A trapped atom with Weyl spin–orbit coupling

A spin-½ particle in three continuum dimensions has H = ½p² + ½r² + 0.25σ·p + ½σ·L, with Pauli matrices σ and ħ = m = 1. Enclose E, the third level of total angular momentum J = 5/2.

Bounds, including intermediate ones, are rounded outwards (lower ones down, upper ones up). Relative gaps come from the printed numbers.

The oscillator states (n, ℓ) in this sector have ℓ = 2 or 3, and energy 2n + ℓ + 3/2. On them σ·L = 2 and −4. The term in σ·p joins (n, 2) to (n, 3), with the squared element 0.0625(n + 7/2), and (n, 3) to (n + 1, 2), with 0.0625(n + 1). The sector is a chain with energies aᵢ and bonds bᵢ from i to i + 1:
i | n, ℓ | aᵢ | bᵢ²
0 | 0, 2 | 4.5 | 7/32
1 | 0, 3 | 2.5 | 0.0625
2 | 1, 2 | 6.5 | 9/32
3 | 1, 3 | 4.5 | 0.125
4 | 2, 2 | 8.5 | 0.34375
5 | 2, 3 | 6.5 | 0.1875
6 | 3, 2 | 10.5 | 0.40625
7 | 3, 3 | 8.5 | 0.25

Cutting the chain gives upper bounds. For lower bounds, Cauchy–Schwarz trades each bond b of the tail for shifts −w and −b²/w of its two sites. If the tail then stays above ε, there are at most as many levels below ε as negative pivots dᵢ = aᵢ − ε − bᵢ²/dᵢ₊₁.

Keep 3 sites, with w alternating between 2.5 and 0.074 from b₂ on. Site 3 becomes 4.5 − 0.074 − (9/32)/2.5 ≥ 4.3, and site 4 becomes 8.5 − 2.5 − 0.125/0.074 ≥ 4.3. Every two sites these rise by 2.0 and 1.2. At ε = 4.3:
  d₂ = 2.2 − 2.5 ≈ −0.300
  d₁ = −1.8 + 0.0625/0.300 ≈ −1.59
  d₀ = 0.2 + (7/32)/1.59 ≈ 0.34
With two negative pivots, E ≥ 4.3. The plain cut at ε = 6.6 has
  d₂ = −0.1
  d₁ = −4.1 + 0.0625/0.100 ≈ −3.48
  d₀ = −2.1 + (7/32)/3.48 ≈ −2.0
With three negative pivots, E ≤ 6.6.

Keep 6 sites, with w alternating between 0.033 and 0.11 from b₅ on. Site 6 becomes 10.5 − 0.11 − 0.1875/0.033 ≥ 4.708181818, and site 7 becomes 8.5 − 0.033 − 0.40625/0.11 ≥ 4.773818181. Every two sites these rise by 0.11 and 1.4. At ε = 4.603230297:
  d₅ = 1.896769703 − 0.033 ≈ 1.8637697
  d₄ = 3.896769703 − 0.34375/1.8637697 ≈ 3.71233168
  d₃ = −0.103230297 − 0.125/3.71233168 ≈ −0.1369018573
  d₂ = 1.896769703 + (9/32)/0.1369018573 ≈ 3.951161116
  d₁ = −2.103230297 − 0.0625/3.951161116 ≈ −2.11904843202
  d₀ = −0.103230297 + (7/32)/2.11904843202 ≈ 0.00000000047
With two negative pivots, E ≥ 4.603230297. The plain cut at ε = 4.603230379 has
  d₅ = 1.896769621
  d₄ = 3.896769621 − 0.34375/1.89676962 ≈ 3.715540443
  d₃ = −0.103230379 − 0.125/3.715540443 ≈ −0.1368728603
  d₂ = 1.896769621 + (9/32)/0.1368728603 ≈ 3.95159626
  d₁ = −2.103230379 − 0.0625/3.95159626 ≈ −2.1190467721
  d₀ = −0.103230379 + (7/32)/2.1190467721 ≈ −0.00000000066
With three negative pivots, E ≤ 4.603230379.

In exact arithmetic, with gaps relative to the oscillator energy 1:
sites | first w | lower | upper | relative gap | seconds
3 | 2.5 | 4.3 | 6.6 | 2.3 | 0.03
4 | 0.034 | 4.60322 | 4.60334 | 1.2e-4 | 0.03
5 | 0.19 | 4.6032301 | 4.6032348 | 4.7e-6 | 0.03
6 | 0.033 | 4.603230297 | 4.603230379 | 8.2e-8 | 0.03

The eigenstate's weights on sites 0 to 5 are about 0.95069, 0.04631, 1.9e-4, 0.00278, 2.5e-5 and 2.5e-6 (uncertified).

The lowest level at four values of J:
J | without σ·p | lower | upper
1/2 | 1.5 | 1.17962 | 1.17963
3/2 | 2 | 1.84432 | 1.84433
5/2 | 2.5 | 2.38107 | 2.38108
7/2 | 3 | 2.89671 | 2.89672
Of these, J = 1/2 is the lowest.